Kerr modes with hopping on an infinite decorated chain of three sites per cell

The a are boson annihilation operators, with no limit on the numbers n = a†a. H is the sum of h over all shifts of the site numbers by multiples of 3. Enclose the ground-state energy per cell, e₀, for
  (a) h = −8a₁†a₁ + a₂†a₂ + a₃†a₃ + 2a₁†²a₁² + a₂†²a₂² + a₃†²a₃² − (3a₂†a₁ + a₃†a₁ + 3a₁² + 3a₃†a₂ + 3a₂² + 2a₅†a₃ + 2a₆†a₃ + 4a₃² + h.c.)
  (b) h = 3a₁†²a₁² + a₂†²a₂² + 3a₃†²a₃² − (4a₂†a₁ + 3a₃†a₁ + 12a₁² + 6a₃†a₂ + 8a₂² + 6a₅†a₃ + 3a₆†a₃ + 12a₃² + h.c.)
  (c) h = 6a₁†a₁ − 8a₂†a₂ − 8a₃†a₃ + a₁†²a₁² + a₂†²a₂² + 3a₃†²a₃² − (3a₂†a₁ + 2a₃†a₁ + 8a₁² + 2a₃†a₂ + 6a₂² + 2a₅†a₃ + 3a₆†a₃ + h.c.)
  (d) h = 2a₁†a₁ + 2a₂†a₂ + 6a₃†a₃ + a₁†²a₁² + 2a₂†²a₂² + a₃†²a₃² − (6a₂†a₁ + 6a₃†a₁ + 6a₃†a₂ + 3a₂² + a₅†a₃ + 6a₆†a₃ + 3a₃² + h.c.)

Bounds are rounded outwards (lower ones down, upper ones up). Percentages come from the rounded numbers as printed.

(a) With |A|² = A†A, put each term that changes the n's into a square:
  3|a₁ − a₂|² = 3a₁†a₁ + 3a₂†a₂ − (3a₂†a₁ + h.c.)
  (1/6)|3a₁ − 2a₃|² = (3/2)a₁†a₁ + (2/3)a₃†a₃ − (a₃†a₁ + h.c.)
  3|a₂ − a₃|² = 3a₂†a₂ + 3a₃†a₃ − (3a₃†a₂ + h.c.)
  2|a₃ − a₅|² = 2a₃†a₃ + 2a₅†a₅ − (2a₅†a₃ + h.c.)
  2|a₃ − a₆|² = 2a₃†a₃ + 2a₆†a₆ − (2a₆†a₃ + h.c.)
  (3/4)|−4 + a₁²|² = 12 + (3/4)a₁†²a₁² − (3a₁² + h.c.)
  (1/2)|−6 + a₂²|² = 18 + (1/2)a₂†²a₂² − (3a₂² + h.c.)
  (1/2)|−8 + a₃²|² = 32 + (1/2)a₃†²a₃² − (4a₃² + h.c.)
Since a†²a² = n(n − 1), what is left, up to shifts, is −62 and a function of each whole number n:
  (5/4)n₁(n₁ − 1) − (25/2)n₁ ≥ −75/2, at n₁ = 5
  (1/2)n₂(n₂ − 1) − 7n₂ ≥ −28, at n₂ = 7
  (1/2)n₃(n₃ − 1) − (26/3)n₃ ≥ −42, at n₃ = 9
The squares are nonnegative, so adding all this gives e₀ ≥ −339/2 = −169.5.

For an upper bound, take coherent states with α = (2, 2.5, 3) in every cell, which replace each a and a† by its α. Then ⟨h⟩ = −8·4 + 6.25 + 9 + 2·16 + 39.0625 + 81 − 6·5 − 2·6 − 6·4 − 6·7.5 − 6·6.25 − 4·7.5 − 4·9 − 8·9 = −151.1875.

Hence −169.5 ≤ e₀ ≤ −151.1875, a gap of 12% of the trial energy's depth below the vacuum (at 0).

(b) Take
  (2/3)|3a₁ − 2a₂|² = 6a₁†a₁ + (8/3)a₂†a₂ − (4a₂†a₁ + h.c.)
  3|a₁ − a₃|² = 3a₁†a₁ + 3a₃†a₃ − (3a₃†a₁ + h.c.)
  |2a₂ − 3a₃|² = 4a₂†a₂ + 9a₃†a₃ − (6a₃†a₂ + h.c.)
  |3a₃ − 2a₅|² = 9a₃†a₃ + 4a₅†a₅ − (6a₅†a₃ + h.c.)
  3|a₃ − a₆|² = 3a₃†a₃ + 3a₆†a₆ − (3a₆†a₃ + h.c.)
  (6/11)|−11 + 2a₁²|² = 66 + (24/11)a₁†²a₁² − (12a₁² + h.c.)
  (2/3)|−12 + a₂²|² = 96 + (2/3)a₂†²a₂² − (8a₂² + h.c.)
  (3/2)|−8 + a₃²|² = 96 + (3/2)a₃†²a₃² − (12a₃² + h.c.)
What is left, up to shifts, is −258 and
  (9/11)n₁(n₁ − 1) − 9n₁ ≥ −324/11, at n₁ = 6
  (1/3)n₂(n₂ − 1) − (32/3)n₂ ≥ −272/3, at n₂ = 16
  (3/2)n₃(n₃ − 1) − 27n₃ ≥ −135, at n₃ = 9
So e₀ ≥ −513.1213.

For an upper bound, take coherent states with α = (2.4, 3.8, 2.8) in every cell. Then ⟨h⟩ = 3·33.1776 + 208.5136 + 3·61.4656 − 8·9.12 − 6·6.72 − 24·5.76 − 12·10.64 − 16·14.44 − 12·10.64 − 6·7.84 − 24·7.84 = −480.6768.

Hence −513.1213 ≤ e₀ ≤ −480.6768, a gap of 6.7% of the trial energy's depth below the vacuum (at 0).

(c) Take
  (1/4)|4a₁ − 3a₂|² = 4a₁†a₁ + (9/4)a₂†a₂ − (3a₂†a₁ + h.c.)
  2|a₁ − a₃|² = 2a₁†a₁ + 2a₃†a₃ − (2a₃†a₁ + h.c.)
  |a₂ − 2a₃|² = a₂†a₂ + 4a₃†a₃ − (2a₃†a₂ + h.c.)
  |2a₃ − a₅|² = 4a₃†a₃ + a₅†a₅ − (2a₅†a₃ + h.c.)
  3|a₃ − a₆|² = 3a₃†a₃ + 3a₆†a₆ − (3a₆†a₃ + h.c.)
  |−8 + a₁²|² = 64 + a₁†²a₁² − (8a₁² + h.c.)
  (1/2)|−12 + a₂²|² = 72 + (1/2)a₂†²a₂² − (6a₂² + h.c.)
What is left, up to shifts, is −136 and
  nothing on site 1
  (1/2)n₂(n₂ − 1) − (49/4)n₂ ≥ −325/4, at n₂ = 13
  3n₃(n₃ − 1) − 24n₃ ≥ −60, at n₃ = 4
So e₀ ≥ −1109/4 = −277.25.

For an upper bound, take coherent states with α = (3, 3.5, 2) in every cell. Then ⟨h⟩ = 6·9 − 8·12.25 − 8·4 + 81 + 150.0625 + 3·16 − 6·10.5 − 4·6 − 16·9 − 4·7 − 12·12.25 − 4·7 − 6·4 = −254.9375.

Hence −277.25 ≤ e₀ ≤ −254.9375, a gap of 8.8% of the trial energy's depth below the vacuum (at 0).

(d) Take
  6|a₁ − a₂|² = 6a₁†a₁ + 6a₂†a₂ − (6a₂†a₁ + h.c.)
  (1/2)|4a₁ − 3a₃|² = 8a₁†a₁ + (9/2)a₃†a₃ − (6a₃†a₁ + h.c.)
  |3a₂ − 2a₃|² = 9a₂†a₂ + 4a₃†a₃ − (6a₃†a₂ + h.c.)
  (1/6)|2a₃ − 3a₅|² = (2/3)a₃†a₃ + (3/2)a₅†a₅ − (a₅†a₃ + h.c.)
  6|a₃ − a₆|² = 6a₃†a₃ + 6a₆†a₆ − (6a₆†a₃ + h.c.)
  (3/5)|−5 + a₂²|² = 15 + (3/5)a₂†²a₂² − (3a₂² + h.c.)
  (3/10)|−10 + a₃²|² = 30 + (3/10)a₃†²a₃² − (3a₃² + h.c.)
What is left, up to shifts, is −45 and
  n₁(n₁ − 1) − 12n₁ ≥ −42, at n₁ = 6
  (7/5)n₂(n₂ − 1) − (29/2)n₂ ≥ −45, at n₂ = 6
  (7/10)n₃(n₃ − 1) − (91/6)n₃ ≥ −539/6, at n₃ = 11
So e₀ ≥ −1331/6 ≥ −221.8334.

For an upper bound, take coherent states with α = (2.4, 2.2, 3.2) in every cell. Then ⟨h⟩ = 2·5.76 + 2·4.84 + 6·10.24 + 33.1776 + 2·23.4256 + 104.8576 − 12·5.28 − 12·7.68 − 12·7.04 − 6·4.84 − 2·7.04 − 12·10.24 − 6·10.24 = −199.9136.

Hence −221.8334 ≤ e₀ ≤ −199.9136, a gap of 11% of the trial energy's depth below the vacuum (at 0).